Partition function of an Ising spin glass on a 4×4 square grid

Spins σ = ±1 on sites a to p have H = −ΣJσσ′ over 24 bonds.
J = 1: ae, bc, cd, ei, mn, no
J = −1: ab, fj, gh, im, ko, lp
J = 2: dh, ef, jn, kl
J = −2: bf, cg, fg, gk, hl, ij, jk, op
Bound ln Z at kT = 2.

Bounds are rounded outwards (lower ones down, upper ones up), and the gaps between them come from the printed numbers.

As a trial state, keep only the tree ae, bf, cd, cg, dh, ef, fg, gk, hl, ij, jk, jn, ko, mn, op. Correlations multiply along it, with t₁ = tanh(1/2) = 0.4621 and t₂ = tanh(1) = 0.7616, so the other bonds' J⟨σσ⟩ are: ab via ef, t₁t₂²; bc via fg, −t₂³; ei via fgkj, t₂⁵; fj via gk, t₂³; gh via cd, t₁t₂²; im via jn, t₁t₂²; kl via gcdh, −2t₁t₂⁴; lp via hdcgko, t₁²t₂⁵; no via jk, t₁t₂². Gibbs–Bogoliubov adds (4t₁t₂² − 2t₁t₂⁴ + t₂⁵ + t₁²t₂⁵)/T to 16 ln 2 + 4 ln cosh(1/2) + 11 ln cosh(1), so ln Z ≥ 16.878. Retuning the tree's correlations gives 17.334, with ko moving most, to −0.77.

If a random tree contains each bond with probability ρ, then H is the mean of tree models with couplings J/ρ, and convexity bounds ln Z from above. With the two trees
ae, bf, cd, cg, ei, fg, fj, hl, ij, jk, kl, ko, mn, no, op
ab, bc, bf, cg, dh, ef, gh, gk, hl, ij, im, jk, jn, lp, op
equally likely, ln Z ≤ 16 ln 2 + 12 ln cosh(1) + 3 ln cosh(2) ≤ 20.271. Weighting all spanning trees by Π|J| makes ρ = |J| times the effective resistance: it runs from about 0.42 on fj to about 0.80 on op. The unrounded values give 20.226.

Any n sites can hold Σρ ≤ n − 1, and within that limit the best ρ evens out |J|/ρ. Taking the densest part each time, and then contracting it, gives the bonds among b, c, d, e, f, g, h, i, j, k, l, with Σ|J| = 25 for ten tree bonds; then jn, ko, lp, no, op, with Σ|J| = 7 for three tree bonds; then ab, ae, im, mn, with Σ|J| = 4 for two tree bonds. So ln Z ≤ 16 ln 2 + 10 ln cosh(5/4) + 3 ln cosh(7/6) + 2 ln cosh(1) ≤ 20.014, whatever the signs.

Splitting Z by the relative signs of some spins merges them into one, which feels the sum of their fields. Each line bounds one branch's ln Z with its own best ρ, after any constant ΣJσσ′/T among the merged spins.
g = l: field −2c − 2f − 3h − p; 15 ln 2 + ln cosh(3/2) + 4 ln cosh(5/4) + 7 ln cosh(15/14) + 2 ln cosh(1) ≤ 18.0877
g = −l: field −2c − 2f + h − 4k + p; 15 ln 2 + ln cosh(2) + 6 ln cosh(5/4) + 3 ln cosh(7/6) + 4 ln cosh(1) ≤ 18.9701
g = l = b: field −a − c − 4f − 3h − p; 14 ln 2 + ln cosh(2) + ln cosh(3/2) + 7 ln cosh(15/14) + 4 ln cosh(1) ≤ 17.0442
g = l = −b: field a − 3c − 3h − p; 14 ln 2 + 3 ln cosh(3/2) + 8 ln cosh(1) + 2 ln cosh(3/4) ≤ 16.2572
g = −l = b: field −a − c − 4f + h − 4k + p; 14 ln 2 + 2 ln cosh(2) + ln cosh(3/2) + 2 ln cosh(5/4) + 3 ln cosh(7/6) + 3 ln cosh(1) + 2 ln cosh(3/4) ≤ 17.9971
g = −l = −b: field a − 3c + h − 4k + p; 14 ln 2 + ln cosh(2) + ln cosh(3/2) + 4 ln cosh(9/8) + 7 ln cosh(1) ≤ 17.0493
The table sums Z over these branches and those of further splits, giving each its own retuned tree for the lower bound. The spins are picked greedily for the upper bound, in an untimed search. Gaps are relative to ln Z − 16 ln 2, which by enumeration is 6.713.
spins merged | ln Z ≥ | ln Z ≤ | gap | time
gl | 17.507 | 19.317 | 27% | 0.2 s
glb | 17.593 | 18.665 | 16% | 0.3 s
glbo | 17.645 | 18.463 | 12% | 0.5 s
glboj | 17.671 | 18.210 | 8.0% | 0.8 s
glboje | 17.708 | 18.023 | 4.7% | 1 s
glbojed | 17.772 | 17.848 | 1.1% | 2 s
glbojedm | 17.802 | 17.803 | 0.015% | 0.6 s

Of nine rings of 4 bonds, bcgf, ghlk and klpo are frustrated. Enumeration gives the levels −30 (×2), −28 (×6), −26 (×26), −24 (×44), … and ln Z = 17.803. Bethe's choice ρ = 1 gives 17.737, which the bounds already show to be too low. At other temperatures, without branching, ln Z is bounded as follows.
T | tree ≥ | exact | reweighted ≤
8 | 11.48 | 11.56 | 11.76
4 | 12.65 | 12.92 | 13.66
1 | 31.09 | 31.24 | 36.83
1/2 | 60.74 | 60.75 | 72.70